From D towards DQG, one inequality at a time: quartet BeB at 2.5 Å, (5e, 8o)

The bond is stretched from 1.72 to 2.5 Å. H is the Coulomb Hamiltonian of 5 electrons in the 8 natural orbitals of a ⁴B₁ CASSCF/cc-pVDZ solution, with 2 inner orbitals (2 a₁) kept full. This finite model is defined by its integrals in double precision, and its lower bounds say nothing about the continuum.

Orbitals (C2v labels; main atomic weights; outer means beyond the valence shells):
1 (a₁): σ; B 2s 77%, Be 2s 15%
2 (a₁): mixed σ; Be 2s 66%, B 2s 16%
3 (a₁): σ; B 2p 58%, Be 2p 31%
4 (b₁): π; B 2p 82%, Be 2p 17%
5 (b₁): π*; Be 2p 75%, B 2p 17%
6 (a₁): σ*; Be 2p 60%, B 2p 24%
7 (b₂): B 2pπ
8 (b₂): outer B dπ

The determinant Φ with occupations |21110000⟩ and unpaired spins up lies at −39.0797 hartree. E is H's lowest quartet eigenvalue, in millihartree (mEh) from there, and −E will be called the correlation energy. Starting from the D lower bound, how much does each short violated inequality of type Q or G buy?

Energy bounds are rounded outwards (lower ones down, upper ones up). The gaps and percentages that follow come from the printed numbers.

⟨H⟩ is linear in the one- and two-electron density matrices (the moments), so its minimum under conditions that every state obeys is a lower bound, here certified in interval arithmetic. The minimizing moments are called the optimum. With annihilators a, occupations n = a†a and their total N, ⟨B†B⟩ ≥ 0 for any linear combination B of monomials aa (D), a†a† (Q) or a†a (G). With S_z = S = 3/2, the sum rules are ⟨X(N↑ − 4)⟩ = ⟨X(N↓ − 1)⟩ = ⟨XS₊⟩ = 0 for X = 1 or a†a.

Full CI (126 ⁴B₁ functions) gives a state Ψ with the leading weights |21110000⟩ 0.915, |01110020⟩ 0.014, |12101000⟩ 0.013, |21001100⟩ 0.0095, |12010100⟩ 0.0071, |11101100⟩ 0.0049 and occupations 1.902, 1.011, 0.980, 0.972, 0.045, 0.044, 0.040, 0.005. Ψ proves E ≤ −54.99 and is numerically exact, so a lower bound's gap to that is its own slack. D gives E ≥ −917.8, a gap of 1569% of the correlation energy, and DQG gives E ≥ −58.40 (6.2%, in 0.8 s). Each step below finds a few monomials that expose a violation in the last optimum, imposes the condition on all their combinations (a small block of its matrix), and minimizes again. Progress is given as a share of the way from D to DQG. Moments are uncertified, and those of the D optimum include the occupations 2.141, 2.368, 0.341, 0.023, 0.023, 0.093, 0.006, 0.005.

Step 1. The optimum violates G on orbitals 1 [σ] and 2 [mixed σ]. For B = a†₂↑a₁↑, B†B = n₁↑(1−n₂↑) = n₁↑ − n₁↑n₂↑ has the mean 0.013 in Ψ, but −3.412 in that optimum. Then E ≥ −764.9, up by 152.9, and 18% of the way.

Step 2. The optimum violates G on orbitals 1, 3 [σ]. For B = a†₁↑a₃↑, B†B = (1−n₁↑)n₃↑ = n₃↑ − n₁↑n₃↑ has the mean 0.025 in Ψ, but −2.015 in that optimum. Then E ≥ −695.5, up by 69.4, and 26% of the way.

Step 3. The optimum violates G on orbitals 1 [σ] and 4 [π]. For B = a†₁↑a₄↑, B†B = (1−n₁↑)n₄↑ = n₄↑ − n₁↑n₄↑ has the mean 0.023 in Ψ, but −1.242 in that optimum. Then E ≥ −663.7, up by 31.8, and 30% of the way.

Step 4. The optimum violates G on orbitals 2 [mixed σ] and 3 [σ]. For B = a†₃↑a₂↑, B†B = n₂↑(1−n₃↑) = n₂↑ − n₂↑n₃↑ has the mean 0.026 in Ψ, but −1.247 in that optimum. Then E ≥ −640.2, up by 23.5, and 32% of the way.

Step 5. The optimum violates G on orbitals 1 [σ], 2 [mixed σ] and 3 [σ]. Take B₁ = a†₃↑a₂↑ and B₂ = a†₁↑a₂↑.
rounded mean of | Ψ | after step 4
B₁†B₁ = n₂↑(1−n₃↑) = n₂↑ − n₂↑n₃↑ | 0.026 | 0.000
B₂†B₂ = (1−n₁↑)n₂↑ = n₂↑ − n₁↑n₂↑ | 0.025 | −0.071
B₁†B₂ = −n₂↑a†₁↑a₃↑ | −0.006 | −1.064
The last column's −0.071 for B₂ is already impossible, and the cross term makes it worse. For B = B₁ + B₂, ⟨B†B⟩ = 0.000 − 0.071 − 2×1.064 = −2.199, against 0.039 in Ψ. Then E ≥ −613.4, up by 26.8, and 35% of the way.

Step 6. The optimum violates G on orbitals 1 [σ], 2 [mixed σ] and 7 [B 2pπ]. Take B₁ = a†₂↑a₇↑ and B₂ = a†₁↑a₇↑.
rounded mean of | Ψ | after step 5
B₁†B₁ = (1−n₂↑)n₇↑ = n₇↑ − n₂↑n₇↑ | 0.004 | −0.169
B₂†B₂ = (1−n₁↑)n₇↑ = n₇↑ − n₁↑n₇↑ | 0.015 | −0.331
B₁†B₂ = −n₇↑a†₁↑a₂↑ | −0.007 | −0.885
The last column's −0.331 for B₂ is already impossible, and the cross term makes it worse. For B = B₁ + B₂, ⟨B†B⟩ = −0.169 − 0.331 − 2×0.885 = −2.270, against 0.005 in Ψ. Then E ≥ −605.0, up by 8.4, and 36% of the way.

Step 7. The optimum violates G on orbitals 1 [σ], 2 [mixed σ] and 4 [π]. Take B₁ = a†₁↑a₄↑ and B₂ = a†₂↑a₄↑.
rounded mean of | Ψ | after step 6
B₁†B₁ = (1−n₁↑)n₄↑ = n₄↑ − n₁↑n₄↑ | 0.023 | 0.000
B₂†B₂ = (1−n₂↑)n₄↑ = n₄↑ − n₂↑n₄↑ | 0.012 | −0.138
B₁†B₂ = −n₄↑a†₂↑a₁↑ | −0.007 | −0.729
The last column's −0.138 for B₂ is already impossible, and the cross term makes it worse. For B = B₁ + B₂, ⟨B†B⟩ = 0.000 − 0.138 − 2×0.729 = −1.596, against 0.021 in Ψ. Then E ≥ −594.2, up by 10.8, and 38% of the way.

Step 8. The optimum violates G on orbitals 1 [σ], 2 [mixed σ] and 3 [σ]. Take B₁ = a†₃↑a₁↑ and B₂ = a†₂↑a₁↑.
rounded mean of | Ψ | after step 7
B₁†B₁ = n₁↑(1−n₃↑) = n₁↑ − n₁↑n₃↑ | 0.026 | 0.106
B₂†B₂ = n₁↑(1−n₂↑) = n₁↑ − n₁↑n₂↑ | 0.013 | 0.000
B₁†B₂ = −n₁↑a†₂↑a₃↑ | −0.010 | 0.956
In the last column B₂ has a mean square of about zero, which by Cauchy–Schwarz leaves no room for such a cross term. For B = B₁ − B₂, ⟨B†B⟩ = 0.106 + 0.000 − 2×0.956 = −1.806, against 0.059 in Ψ. Then E ≥ −581.6, up by 12.6, and 39% of the way.

Step 9. The optimum violates G on orbitals 1 [σ], 2 [mixed σ] and 3 [σ]. Take B₁ = a†₁↑a₃↑ and B₂ = a†₂↑a₃↑.
rounded mean of | Ψ | after step 8
B₁†B₁ = (1−n₁↑)n₃↑ = n₃↑ − n₁↑n₃↑ | 0.025 | 0.000
B₂†B₂ = (1−n₂↑)n₃↑ = n₃↑ − n₂↑n₃↑ | 0.013 | −0.113
B₁†B₂ = −n₃↑a†₂↑a₁↑ | −0.007 | 0.523
The last column's −0.113 for B₂ is already impossible, and the cross term makes it worse. For B = B₁ − B₂, ⟨B†B⟩ = 0.000 − 0.113 − 2×0.523 = −1.159, against 0.052 in Ψ. Then E ≥ −577.9, up by 3.7, and 40% of the way.

Step 10. The optimum violates G on orbitals 1 [σ], 2 [mixed σ], 4 [π] and 5 [π*]. Take B₁ = a†₂↑a₄↑ and B₂ = a†₁↑a₅↑.
rounded mean of | Ψ | after step 9
B₁†B₁ = (1−n₂↑)n₄↑ = n₄↑ − n₂↑n₄↑ | 0.012 | 0.000
B₂†B₂ = (1−n₁↑)n₅↑ = n₅↑ − n₁↑n₅↑ | 0.005 | −0.098
B₁†B₂ = a†₄↑a₂↑a†₁↑a₅↑ = −a†₁↑a†₄↑a₅↑a₂↑ | −0.001 | 0.415
The last column's −0.098 for B₂ is already impossible, and the cross term makes it worse. For B = B₁ − B₂, ⟨B†B⟩ = 0.000 − 0.098 − 2×0.415 = −0.928, against 0.019 in Ψ. Then E ≥ −557.2, up by 20.7, and 42% of the way.

Some later steps, taken in the same way:
step | type | the block's lowest eigenvalue | E ≥ | of the way | gap over −E
15 | G | −0.44 | −493.8 | 49% | 798%
20 | Q | −0.15 | −457.0 | 54% | 731%
30 | Q | −0.14 | −416.7 | 58% | 658%
40 | Q | −0.11 | −389.2 | 62% | 608%

At step 10, withdrawing the block of step 1, 2, 3, 4, 5, 6, 7, 8, 9 or 10 would cost under 0.1, under 0.1, under 0.1, under 0.1, 31.1, 31.0, under 0.1, 18.5, 2.7 or 20.7 mEh. After step 40, the whole matrices still have an eigenvalue of −0.36 in Q and −1.3 in G.